Effective mass along ∇x from the ground state's density, in a rhombohedral lattice with space group R3̄m

In the infinite continuum, H = −∇² + (∇²√ρ)/√ρ has ground state √ρ, where

ρ = 1 + 0.2 C₁ − 0.1 C₂
C₁ = cos(x + z) + cos(y − z) + cos(x − y − z)
C₂ = cos(x − 2z) + cos(y + 2z) + cos(x − y + 2z)

The coordinates are the phases of the reciprocal basis vectors, in which ∇² = ∂x² + ∂x∂y + ∂y² + 0.25∂z². For small k along ∇x the lowest band is φ|k|². Bound φ = m/m*, which is also a mean-field condensate's superfluid fraction at this density.

Bounds are rounded outwards (lower ones down, upper ones up). Percentages come from the printed numbers.

For periodic u, the state √ρ exp(iκ(x + u)) has energy κ²J, where J = ⟨ρ|∇(x + u)|²⟩ is a mean over the cell. The best u is exact to order κ², so φ = min J. Subdivision and a term-by-term estimate prove 0.1 ≤ ρ ≤ 1.46, so φ ≥ 0.1. By Cauchy–Schwarz, any conserved current also gives a lower bound. A uniform one gives φ ≥ 1/⟨1/ρ⟩ ≥ 0.86. At fixed x, ρ averages to 1, so no u(x) improves on φ ≤ 1.

Any u has a residual r = ∇·ρ∇(x + u), and correcting it would lower J by exactly ⟨r (−∇·ρ∇)⁻¹ r⟩. Replacing ρ there by its extremes puts the minimum between J − R/0.1 and J − R/1.46, where R = ⟨r (−∇²)⁻¹ r⟩. These 17 waves are needed, with −∇²f = tf:

wave | t | mean square
f₁ = sin(x + z) | 1.25 | 1/2
f₂ = sin(y − z) + sin(x − y − z) | 1.25 | 1
f₃ = sin(x − 2z) | 2 | 1/2
f₄ = sin(y + 2z) + sin(x − y + 2z) | 2 | 1
f₅ = sin 3z | 2.25 | 1/2
f₆ = sin(2x − y) + sin(x + y) | 3 | 1
f₇ = sin(2x − z) | 4.25 | 1/2
f₈ = sin(2y + z) + sin(2x − 2y + z) | 4.25 | 1
f₉ = sin(2x + 2z) | 5 | 1/2
f₁₀ = sin(2y − 2z) + sin(2x − 2y − 2z) | 5 | 1
f₁₁ = sin(x + 4z) | 5 | 1/2
f₁₂ = sin(y − 4z) + sin(x − y − 4z) | 5 | 1
f₁₃ = sin(2x − y + 3z) + sin(x + y + 3z) | 5.25 | 1
f₁₄ = sin(2x − y − 3z) + sin(x + y − 3z) | 5.25 | 1
f₁₅ = cos(x − 2y) sin 3z | 5.25 | 1/4
f₁₆ = sin(2x − 4z) | 8 | 1/2
f₁₇ = sin(2y + 4z) + sin(2x − 2y + 4z) | 8 | 1

∇x·∇C₁ = −f₁ − 0.5 f₂ and ∇x·∇C₂ = −f₃ − 0.5 f₄. So u = 0 has r = −0.2 f₁ − 0.1 f₂ + 0.1 f₃ + 0.05 f₄ and R = 0.2²×(1/2)/1.25 + 0.1²×1/1.25 + 0.1²×(1/2)/2 + 0.05²×1/2 ≈ 0.02775, giving 0.722 ≤ φ ≤ 0.981, which gains nothing from below. Next vary u in f₁, f₂, f₃ and f₄.

−∇·(C₁∇f₁) = (1/2) f₄ + (3/4) f₆ + (5/4) f₉
−∇·(C₂∇f₁) = (1/8) f₂ + (3/8) f₅ + (7/8) f₇ + (9/8) f₁₃
−∇·(C₁∇f₂) = f₃ − (1/2) f₄ + (3/4) f₆ + (5/4) f₁₀
−∇·(C₂∇f₂) = (1/4) f₁ − (1/8) f₂ − (3/4) f₅ + (7/8) f₈ + (9/8) f₁₄ − (9/4) f₁₅
−∇·(C₁∇f₃) = (1/2) f₂ − (3/4) f₅ + (5/4) f₇ + (3/2) f₁₄
−∇·(C₂∇f₃) = (3/4) f₆ + (5/4) f₁₂ + 2 f₁₆
−∇·(C₁∇f₄) = f₁ − (1/2) f₂ + (3/2) f₅ + (5/4) f₈ + (3/2) f₁₃ + 3 f₁₅
−∇·(C₂∇f₄) = (3/4) f₆ + (5/2) f₁₁ − (5/4) f₁₂ + 2 f₁₇

With coefficients c₁, c₂, c₃ and c₄, J = 1 + 0.2 c₁ + 0.2 c₂ − 0.1 c₃ − 0.1 c₄ + 0.625 c₁² − 0.025 c₁c₂ + 0.2 c₁c₄ + 1.2625 c₂² + 0.2 c₂c₃ − 0.2 c₂c₄ + c₃² + 2 c₄². Near its minimum, u = −0.17 f₁ − 0.08 f₂ + 0.06 f₃ + 0.03 f₄ has J ≈ 0.9707 and
r = 0.0045 f₁ − 0.004125 f₂ − 0.004 f₃ − 0.001 f₄ − 0.000375 f₅ + 0.04425 f₆ − 0.029875 f₇ − 0.0145 f₈ + 0.0425 f₉ + 0.02 f₁₀ + 0.0075 f₁₁ + 0.00375 f₁₂ − 0.028125 f₁₃ − 0.027 f₁₄ + 0.012 f₁₆ + 0.006 f₁₇.
Then R ≈ 0.00141 (its largest parts being 46% from f₆, 13% from f₉ and 11% from f₁₃), so 0.956 ≤ φ ≤ 0.970. The best u has the symmetry of ∇x·∇ρ, and all such waves up to a cutoff give:

symmetrized waves in u | J ≤ | φ ≥ | φ ≤ | width/(1 − φ) | time
4 with t ≤ 2 | 0.971 | 0.957 | 0.970 | 41% | 1 ms
12 with t ≤ 5 | 0.9694 | 0.9640 | 0.9691 | 16% | 1 ms
28 with t ≤ 9 | 0.96870 | 0.96808 | 0.96866 | 1.8% | 4 ms
66 with t ≤ 17 | 0.968596 | 0.968502 | 0.968589 | 0.28% | 6 ms
151 with t ≤ 30 | 0.968577 | 0.968564 | 0.968577 | 0.041% | 11 ms
343 with t ≤ 53 | 0.96857445 | 0.96857371 | 0.96857440 | 0.0022% | 34 ms

So 1.03244521 ≤ m*/m ≤ 1.03244595. Second order in ρ − 1 gives 1 − 0.02775, which is provably too high, by about 12% of 1 − φ. Along ∇z, φ lies in [0.9764, 0.9765], so that direction is lighter.

Changing the modulation gives:

ρ | second order | certified φ
1 + 0.1 C₁ − 0.05 C₂ | 0.9931 | [0.9927, 0.9928]
1 − 0.1 C₁ + 0.05 C₂ | 0.9931 | [0.9931, 0.9932]
1 − 0.1 C₂ | 0.9963 | [0.9962, 0.9963]
1 + 0.2 C₁ | 0.9760 | [0.9751, 0.9752]